Three proposed lower bounds for one electron and charges 4 and 3/2 at R = 0.82

In atomic units and in the continuum, h = −∇²/2 − 4/r₁ − 3/(2r₂), with the centres fixed 0.82 apart. E is its lowest level.
Test these claims.
(a) The first atom has at least −8, and by Newton's theorem its cloud feels at most (3/2)/0.82 from the other centre, so E ≥ −8 − (3/2)/0.82.
(b) By Teller's theorem the total energy, with the repulsion 6/0.82, is at least that of the separated parts, so E ≥ −8 − 6/0.82.
(c) exp(−4r₁ − 3r₂/2) has the local energy −73/8 − 6·cos θ, with θ the angle at the electron. Where r₁ = r₂ = 0.82, θ = 60°, and the electron is mostly closer, so E ≥ −73/8 − 3.

Final and intermediate bounds are rounded outwards (lower ones down, upper ones up) unless marked otherwise, with their coefficients and those of P rounded in the safe direction. The gap comes from the printed bounds.

1. A bound that holds. Put ξ = (r₁ + r₂)/0.82, η = (r₂ − r₁)/0.82, x = (1 − η)/2 and ψ = (ξ + c)^σ·e^(βη − pξ)P(x), with σ = 4.51/(2p) − 1. Then hψ/ψ + 2p²/0.82² = (GP/P − f)/(2r₁r₂), where y = 1/(ξ + c),
f = σ[2pc + σ + 1 − 2(p(c² − 1) + cσ)y + (σ − 1)(c² − 1)y²] and GP = x(1 − x)(4(p² − β²)P + 4βP′ − P″) + (1 − 2x)((2β − 2.05)P − P′).
By Barta's inequality, P > 0 and GP ≥ P·max f prove that h is at least −2p²/R², with R the distance between the centres. P comes from the power series, and a polynomial is nonnegative on [0, 1] if its coefficients' running sums are.
At p = 1.84, σ = 4.51/3.68 − 1 ≈ 0.22554, and c = 0.9 gives f ≤ 1.024 + 0.067y + 0.034y² ≤ 1.069 for 0 < y ≤ 1/1.9.
With β = 1.2, P = 1 − 0.72x + 0.67x² + 0.06x³ + 0.34x⁴ has GP − 1.069P = 0.001 + 0.02408x + 0.004542x² + 0.017396x³ + 7.430276x⁴ − 4.586928x⁵ − 2.646016x⁶, with running sums 0.001, 0.02508, 0.029622, 0.047018, 7.477294, 2.890366, 0.24435.
So E ≥ −2·1.84²/0.82² ≥ −10.071.

2. A trial state. Take e^(−1.73ξ)Y with Y = 1 + 1.3η + 1.3η² + 0.7η³. The volume element is (ξ² − η²)dξ dη. So for charges Z₁ and Z₂ and a decay rate w in ξ, ⟨h⟩ = 2⟨w²(ξ² − 1) + (1 − η²)Y′²/Y² − R(Z₁ + Z₂)ξ − R(Z₁ − Z₂)η⟩/(R²⟨ξ² − η²⟩), with separate averages over ξ and η. The weight e^(−3.46ξ) on ξ > 1 gives ⟨ξ⟩ = 223/173 and ⟨ξ²⟩ = 52229/29929. Also
Y² = 1 + 2.6η + 4.29η² + 4.78η³ + 3.51η⁴ + 1.82η⁵ + 0.49η⁶ and (1 − η²)Y′² = 1.69 + 6.76η + 10.53η² + 4.16η³ − 7.81η⁴ − 10.92η⁵ − 4.41η⁶.
The weight Y² has mean 3.202 on |η| < 1, and gives ⟨η⟩ = 3124/4803, ⟨η²⟩ ≈ 0.54566 and ⟨(1 − η²)Y′²/Y²⟩ = 1504/1601. So
⟨h⟩ ≈ 2(1.73²·0.7451 + 0.93941 − 4.51·1.2890 − 2.05·0.65043)/(0.82²(1.7451 − 0.54566)), and ⟨h⟩ ≤ −9.863.

3. The claims.
(a) comes to −9.830 (rounded down), and is false: the trial state lies at least 0.033 below it. Newton's theorem needs a spherical cloud, and the electron can move towards the other centre.
(b) comes to −15.317 (rounded up). That's true, as E ≥ −10.071, but the argument fails. Teller's theorem is about the Thomas–Fermi functional, not the Schrödinger equation.
(c) comes to −12.125. That's true, as E ≥ −10.071, but the argument fails. Barta's bound needs the least local energy anywhere, however unlikely the place. On the axis beyond either centre θ = 0, which gives −121/8.

Result: −10.071 ≤ E ≤ −9.863. The gap is 2.1% of the trial state's total binding, 9.863.